Temple's inequality by Wick ordering in two dimensions

(a) A particle in two dimensions has H = −∇² + V with V = x⁴/4 + y⁴/5 + xy²/4 + x² − xy/5 (ħ²/2m = 1). E₀ is its lowest energy. Enclose E₀ from the mean and variance of H in a Gaussian.
(b) As in (a), with V = x⁴/4 + y⁴/5 + xy²/4 + x² − xy/5 + y².
(c) As in (a), with V = x⁴/4 + y⁴/5 + xy²/4 + x² − xy/5 + 4y².

Bounds are rounded outwards (lower ones down, upper ones up), and energy variances are rounded up. Gaps and percentages come from the rounded numbers as printed.

(a) The ground state is unchanged by every reversal of coordinates that keeps V; let E₁ be the next such level. With V₀ = 9x²/16 + 9y²/16,
  V − V₀ = (1/4)(x² − y²/3 + 5/24)² + (31/180)(y² + 45x/62 − 95/62)² + (1/6)(xy − 3/5)² + (361/1488)(x + 15/19)² − 4009/6400
V₀'s first such excited state is the one that grows as x times its Gaussian, at 3/4 + 3/4 + 3/2 = 3, so E₁ ≥ 3 − 4009/6400 > 23/10 = ρ. If E₁ ≥ ρ, then (H − E₀)(H − ρ) ≥ 0, so a state of mean energy η < ρ and variance σ² gives Temple's bounds η − σ²/(ρ − η) ≤ E₀ ≤ η.

If a Gaussian φ² gives x the variance α, the Wick powers :x²: = x² − α, :x³: = x³ − 3αx and :x⁴: = x⁴ − 6αx² + 3α² are orthogonal, with ⟨(:xⁿ:)²⟩ = n!αⁿ. Mixed powers are their products. In them, the constant term of Hφ/φ is η and the rest gives σ².

Take φ = e^(−x²/2 − y²/2), with variances (1/2, 1/2). Then
  Hφ/φ = x⁴/4 + y⁴/5 + xy²/4 − xy/5 − y² + 2
    = (1/4):x⁴: + (1/5):y⁴: + (1/4):xy²: + (3/4):x²: − (1/5):xy: − (2/5):y²: + (1/8):x: + 147/80
  σ² = (1/4)²(3/2) + (1/5)²(3/2) + (1/4)²(1/4) + (3/4)²(1/2) + (1/5)²(1/4) + (2/5)²(1/2) + (1/8)²(1/2) ≤ 0.549
with 51% of that from :x²:. So η = 147/80 and E₀ ≥ 147/80 − 0.549/(23/10 − 147/80) = 9627/14800 > 0.650.

Take φ = e^(−3x²/5 − 9y²/20), with variances (5/12, 5/9). Then
  Hφ/φ = x⁴/4 + y⁴/5 + xy²/4 − 11x²/25 − xy/5 − 81y²/100 + 21/10
    = (1/4):x⁴: + (1/5):y⁴: + (1/4):xy²: + (37/200):x²: − (1/5):xy: − (43/300):y²: + (5/36):x: + 15397/8640
  σ² = (1/4)²(625/864) + (1/5)²(5000/2187) + (1/4)²(125/486) + (37/200)²(25/72) + (1/5)²(25/108) + (43/300)²(50/81) + (5/36)²(5/12) ≤ 0.195
with 47% of that from :y⁴:. So η = 15397/8640 and E₀ ≥ 15397/8640 − 0.195/(23/10 − 15397/8640) > 1.405.

So 1.405 ≤ E₀ ≤ 1.783, a gap of 22% of the zero-point energy (1.75). Numerically (uncertified) E₀ ≈ 1.7529. On the same scale the lower bounds 0.650 and 1.405 miss it by 63% and 20%, and the upper bounds 1.838 and 1.783 by 4.9% and 1.7%.

(b) With V₀ = x² + y²,
  V − V₀ = (1/4)(x² − y²/2 − 1/2)² + (11/80)(y² + 10x/11 − 5/11)² + (1/4)(xy − 2/5)² + (3/22)(x + 5/12)² − 371/2400
V₀'s first such excited state is the one that grows as x times its Gaussian, at 1 + 1 + 2 = 4, so E₁ ≥ 4 − 371/2400 > 19/5 = ρ.

Take φ = e^(−3x²/4 − 3y²/4), with variances (1/3, 1/3). Then
  Hφ/φ = x⁴/4 + y⁴/5 + xy²/4 − 5x²/4 − xy/5 − 5y²/4 + 3
    = (1/4):x⁴: + (1/5):y⁴: + (1/4):xy²: − (3/4):x²: − (1/5):xy: − (17/20):y²: + (1/12):x: + 139/60
  σ² = (1/4)²(8/27) + (1/5)²(8/27) + (1/4)²(2/27) + (3/4)²(2/9) + (1/5)²(1/9) + (17/20)²(2/9) + (1/12)²(1/3) ≤ 0.328
with 49% of that from :y²:. So η = 139/60 and E₀ ≥ 139/60 − 0.328/(19/5 − 139/60) = 55951/26700 > 2.095.

Take φ = e^(−5x²/8 − 5y²/8), with variances (2/5, 2/5). Then
  Hφ/φ = x⁴/4 + y⁴/5 + xy²/4 − 9x²/16 − xy/5 − 9y²/16 + 5/2
    = (1/4):x⁴: + (1/5):y⁴: + (1/4):xy²: + (3/80):x²: − (1/5):xy: − (33/400):y²: + (1/10):x: + 1133/500
  σ² = (1/4)²(384/625) + (1/5)²(384/625) + (1/4)²(16/125) + (3/80)²(8/25) + (1/5)²(4/25) + (33/400)²(8/25) + (1/10)²(2/5) ≤ 0.0841
with 46% of that from :x⁴:. So η = 1133/500 and E₀ ≥ 1133/500 − 0.0841/(19/5 − 1133/500) > 2.211.

So 2.211 ≤ E₀ ≤ 2.266, a gap of 2.4% of the zero-point energy. Numerically (uncertified) E₀ ≈ 2.2561. On the same scale the lower bounds 2.095 and 2.211 miss it by 7.1% and 2.0%, and the upper bounds 2.317 and 2.266 by 2.7% and 0.44%.

(c) With V₀ = 25x²/16 + 49y²/16,
  V − V₀ = (1/4)(x² − y²/2 − 9/8)² + (11/80)(y² − 15/44)² + (1/4)(xy + y/2 − 2/5)² + (11/16)(y + 4/55)² − 3309/8800
V₀'s first such excited state is the one that grows as x times its Gaussian, at 5/4 + 7/4 + 5/2 = 11/2, so E₁ ≥ 11/2 − 3309/8800 > 51/10 = ρ.

Take φ = e^(−3x²/4 − y²), with variances (1/3, 1/4). Then
  Hφ/φ = x⁴/4 + y⁴/5 + xy²/4 − 5x²/4 − xy/5 + 7/2
    = (1/4):x⁴: + (1/5):y⁴: + (1/4):xy²: − (3/4):x²: − (1/5):xy: + (3/10):y²: + (1/16):x: + 769/240
  σ² = (1/4)²(8/27) + (1/5)²(3/32) + (1/4)²(1/24) + (3/4)²(2/9) + (1/5)²(1/12) + (3/10)²(1/8) + (1/16)²(1/3) ≤ 0.166
with 75% of that from :x²:. So η = 769/240 and E₀ ≥ 769/240 − 0.166/(51/10 − 769/240) > 3.1166.

Take φ = e^(−5x²/8 − 25y²/24), with variances (2/5, 6/25). Then
  Hφ/φ = x⁴/4 + y⁴/5 + xy²/4 − 9x²/16 − xy/5 − 49y²/144 + 10/3
    = (1/4):x⁴: + (1/5):y⁴: + (1/4):xy²: + (3/80):x²: − (1/5):xy: − (941/18000):y²: + (3/50):x: + 29824/9375
  σ² = (1/4)²(384/625) + (1/5)²(31104/390625) + (1/4)²(144/3125) + (3/80)²(8/25) + (1/5)²(12/125) + (941/18000)²(72/625) + (3/50)²(2/5) ≤ 0.0506
with 76% of that from :x⁴:. So η = 29824/9375 and E₀ ≥ 29824/9375 − 0.0506/(51/10 − 29824/9375) > 3.1548.

So 3.1548 ≤ E₀ ≤ 3.1813, a gap of 0.83% of the zero-point energy. Numerically (uncertified) E₀ ≈ 3.17647. On the same scale the lower bounds 3.1166 and 3.1548 miss it by 1.9% and 0.68%, and the upper bounds 3.2042 and 3.1813 by 0.87% and 0.15%.